A two-dimensional donor with Rashba coupling, in a Zeeman field

In effective atomic units, H = ½p² + 2(σ_xp_y − σ_yp_x) − 2σ_z − 1/r, with Pauli matrices σ. Enclose E, the lowest level with J_z = L_z + σ_z/2 = −3/2, in the 2D continuum.

Bounds, including intermediate ones, are rounded outwards (lower ones down, upper ones up), and each ε up to which W ≥ 0 is proved is rounded down. Gaps and percentages come from the printed numbers.

Without the attraction, H₀ has the lowest band ½p² − √((2p_y)² + (2p_x)² + 2²). At its minimum the spin makes an angle with the field whose cosine is 0.5, and the energy is E₀ = −2²/2 − 2²/8 = −2.5.

Absorbing the coupling into a matrix gauge field costs at most (4 + 4)/2, so the diamagnetic inequality gives E ≥ −2 − 4 − 2 = −8. Giving 0.13p² to the attraction puts its lowest level in this sector, n = 3/2, at −(2/9)/0.26. Then the band of H₀ − 0.13p² starts at −2²/1.48 − 0.74·2²/8 ≥ −3.0728. Together, E ≥ −3.9276. From above, the trial function r e^(−λr) with n, m, spin = 3/2, −1, ↓ has ⟨H⟩ = 0.5λ² − (2/3)λ + 2, and λ = 0.67 gives E ≤ 1.7778.

To prove E ≥ ε, show that H − ε has no negative eigenvalue. For a share t of the kinetic energy, write H − ε = [t(p² + λ²)/2 − 1/r] + W. The bracket is diagonal in the Sturmians, which are Coulomb functions with the common exponent λ and ⟨1/r⟩ = 1. Its entries are tλn − 1, with n = radial nodes + |m| + ½, so only the first few are negative. If W ≥ 0, then W ≥ WP(PWP)⁻¹PW for any projector P (Aronszajn), and with P on a few Sturmians that leaves a finite matrix. For one function φ, with w = ⟨s, Wφ⟩ on each Sturmian s, the determinant changes sign, so that one negative eigenvalue is lifted, if ⟨φ, Wφ⟩ + Σw²/(tλn − 1) < 0. Sturmians left out of a table have w = 0.

Take t = 0.22, λ = 2.2 and ε = −3.49. Then the band of H₀ − 0.11p² starts at −2²/1.56 − 0.78·2²/8 ≥ −2.95411. That is at least ε + tλ²/2 = −2.9576, so W ≥ 0. For the single Sturmian φ with n, m, spin = 3/2, −1, ↓,
  Wφ = [2.574/r + 1.07 + 2(σ_xp_y − σ_yp_x) − 2σ_z]φ.
The table has each operator's element between s and φ at λ = 1. By scaling, w is their sum with the weights 1.07/2.2 ≈ 0.48636, 2 and −2/2.2 ≈ −0.90909, plus 2.574 for s = φ.
s (n, m, spin) | overlap | σ_xp_y − σ_yp_x | σ_z | w | tλn − 1 | w²/(tλn − 1)
3/2, −1, ↓ | 3/2 | 0 | −3/2 | 4.667 | −0.274 | −79.49
5/2, −1, ↓ | −√3/2 | 0 | √3/2 | −1.208 | 0.21 | 6.949
5/2, −2, ↑ | 0 | −√3 | 0 | −3.464 | 0.21 | 57.14
The last column and ⟨φ, Wφ⟩ = 4.667 add up to −11 < 0. That lifts the bracket's only negative entry, so E ≥ −3.49.

Now P takes all Sturmians with n ≤ N. The upper bound is Rayleigh–Ritz's in the same shells, with its own λ, and both are checked in interval arithmetic.
N | functions | λ | t | lower | upper | gap/binding | seconds, given λ
3/2 | 1 | 2.2 | 0.22 | −3.49 | 1.8 | 6.8 | 0.009
5/2 | 3 | 2 | 0.22 | −3.40 | −3.13 | 0.34 | 0.009
7/2 | 5 | 2.3 | 0.177 | −3.315 | −3.226 | 0.11 | 0.01
11/2 | 9 | 2.3 | 0.172 | −3.2868 | −3.2761 | 0.014 | 0.01
15/2 | 13 | 2.3 | 0.171 | −3.28366 | −3.28265 | 0.0013 | 0.01
21/2 | 19 | 2 | 0.196 | −3.2833249 | −3.283297 | 3.6e-5 | 0.01
29/2 | 27 | 2.5 | 0.156 | −3.28331579 | −3.28331561 | 2.3e-7 | 0.01
The binding energy obeys 0.78331561 ≤ E₀ − E ≤ 0.78331579, and relative gaps use its lower end. The earlier lower bounds fall short of the best upper one by 602% (diamagnetic inequality), 82% (shared kinetic energy) and 26% (one-function projection).

Perturbation theory from −2/9 adds 2 at first order, and −8 (|m| = 2) at second order. Its total, −6.22, is below the best lower bound by 375% of the binding energy.

At N = 21/2 and λ = 2, a small t leaves more Sturmians with tλn < 1, and a large t makes W ≥ 0 fail sooner:
t | 1/(tλ) | W ≥ 0 is proved up to ε = | lower
0.02 | 25.0 | −2.5709 | none found
0.05 | 10.0 | −2.6803 | −3.2847
0.1 | 5.00 | −2.8723 | −3.283407
0.196 | 2.55 | −3.2816 | −3.2833249
0.39 | 1.28 | −4.3637 | −4.37

The best Ritz function's moments (uncertified), with the first trial's in brackets, are ⟨1/r⟩ ≈ 1.01 (0.447), ⟨r⟩ ≈ 1.21 (2.99), ⟨σ_xp_y − σ_yp_x⟩ ≈ −1.99 (0) and ⟨σ_z⟩ ≈ 0.396 (−1.00). The weights of abs(m) = 1 and 2 are 0.3019 and 0.6981.

Other levels, bounded the same way:
sector | level | lower | upper | level − E ≥ | ≤
J_z = 1/2 | 1 | −6.01399 | −6.01365 | −2.73068 | −2.73033
J_z = −1/2 | 1 | −4.77055 | −4.77054 | −1.48724 | −1.48722
J_z = 3/2 | 1 | −3.49406 | −3.49405 | −0.21075 | −0.21073

Varying the Zeeman field:
Zeeman field | E₀ | binding at least | at most
0 | −2 | 0.94034 | 0.94041
1 | −2.125 | 0.87321 | 0.87329
2 | −2.5 | 0.78331 | 0.78332
4 | −4 | 0.47672 | 0.47673
8 | −8 | 0.15958 | 0.15960